O(3) quantum rotors on the rectangular lattice

Each site of the infinite rectangular lattice has a unit vector n with 3 components, whose squared angular momentum L² has levels l(l + 1). A site has 2 horizontal bonds and 2 vertical bonds.
H = ½ Σ L_i² − 5 Σ_horizontal n_i·n_j − (5/4) Σ_vertical n_i·n_j.
Bound the ground-state energy per site, e.

Bounds are rounded outwards (lower ones down, upper ones up). Gaps come from the printed bounds.

Write the coupling as −(25/4)n·γn, where the matrix γ has 0.4 on horizontal bonds and 0.1 on vertical bonds. Then −1 ≤ γ ≤ 1, and dropping L² gives e ≥ −25/4. Next give each bond the share |γ_ij| of its ends' kinetic energy. Its ground state is rotation invariant, and there it is |γ_ij| times the pendulum L² − (25/2) cos θ, with cos θ = n_i·n_j, which is tridiagonal on the zonal harmonics C_l, since cos θ C_l = ((l + 1)C_(l+1) + l C_(l−1))/(2l + 1). Its off-diagonal entries are negative, so putting any positive numbers in place of the C_l bounds it by the least ratio of a row's value to its C_l. Successive ratios C_l/C_(l−1) = 0.641, 0.422, 0.289, 0.207, 0.154, 0.134, 1, 1, … give at least −8.018. The shares add up to ½ per site, so e ≥ −4.009.

Completing a square gives L_i² ≥ div F_i − F_i² for any tangent field F_i. For a matrix B = b(γ), let F_i be the part of (Bn)_i tangent to the sphere, and s = n_i·(Bn)_i. Then L_i² ≥ 2(B_ii − s) + s² − (Bn)_i², and s² − 2s ≥ −1. What is left of H is a quadratic form in unit vectors, which its extreme eigenvalue bounds, so
e ≥ tr b − 1/2 − ½ max(b² + (25/2)γ),
with the trace taken per site and the maximum over −1 ≤ γ ≤ 1. Closed walks, with steps u = 0.4 and v = 0.1, give tr γ² = 2u² + 2v² = 0.34, tr γ⁴ = 6u⁴ + 24u²v² + 6v⁴ = 0.1926 and tr γ⁶ = 20u⁶ + 180u⁴v² + 180u²v⁴ + 20v⁶ = 0.1309, while tr γ = tr γ³ = tr γ⁵ = 0.
b = 2.79 − 2.24γ has tr b = 2.79 and b² + (25/2)γ = 7.7841 + 0.0008γ + 5.0176γ² ≤ 12.803, so e ≥ −4.112.
b = 3.47 − 2.19γ − 0.97γ² has tr b = 3.1402 and b² + (25/2)γ = 12.0409 − 2.6986γ − 1.9357γ² + 4.2486γ³ + 0.9409γ⁴ ≤ 12.597, so e ≥ −3.659.
b = 3.54 − 1.76γ − 0.94γ² − 0.64γ³ has tr b = 3.2204 and b² + (25/2)γ = 12.5316 + 0.0392γ − 3.5576γ² − 1.2224γ³ + 3.1364γ⁴ + 1.2032γ⁵ + 0.4096γ⁶ ≤ 12.54, so e ≥ −3.550.
The spherical model's b = √(12.5 − (25/2)γ) has tr b ≥ 3.3346 by Gauss quadrature, so e ≥ −3.416, which is the spin-wave energy less 1/2.

From above, independent rotors with |ψ|² = exp(κ cos θ) have ⟨cos θ⟩ = m(κ) = coth κ − 1/κ and energy ¼κm − (25/4)m². At κ = 6.6, m = 0.8485 and e ≤ −3.099. If |ψ|² is the distribution of the directions of correlated Gaussian vectors, the bound is only −2.472.

The table collects the lower bounds, by the degree of b. Gaps to −3.099 are relative to the best trial state's |e|, 3.099.
method | e ≥ | gap | seconds
single bonds | −4.009 | 29% | –
degree 1 | −4.112 | 33% | 0.005
degree 2 | −3.659 | 18% | 0.008
degree 3 | −3.550 | 15% | 0.01
degree 5 | −3.457 | 12% | 0.02
degree 8 | −3.429 | 11% | 0.07
square root | −3.416 | 10% | 0.1
So −3.416 ≤ e ≤ −3.099. Second-order perturbation theory gives −(25 + 25/16)/6 ≈ −4.427, below the proved floor. Spin waves give −25/4 + 3.335 ≈ −2.92, above a trial state.
The structure factor S(k) averages to n² = 1 over the zone. For k ≠ 0, reflection positivity caps each component's susceptibility at 1/ε, with ε = (25/2)(1 − γ(k)), and its double commutator with H is 2/3. So S(k) ≤ ½√(6/ε), whose average is at most ½√6 × 0.39. The rest, at least 0.52, must sit at k = 0, which proves long-range order.

With N components, the coupling scaled as N(N − 1), and the better lower bound's gap relative to the size of the upper bound:
N | factor | e ≥ (bonds) | e ≥ (square root) | e ≤ | state | gap
2 | 1/3 | −1.397 | −1.246 | −1.122 | product | 11%
5 | 10/3 | −12.97 | −10.66 | −9.70 | product | 9.9%
9 | 12 | −45.76 | −36.80 | −33.59 | product | 9.6%
16 | 40 | −151.10 | −119.95 | −113.61 | Gaussian | 5.6%
32 | 496/3 | −620.40 | −488.86 | −475.88 | Gaussian | 2.7%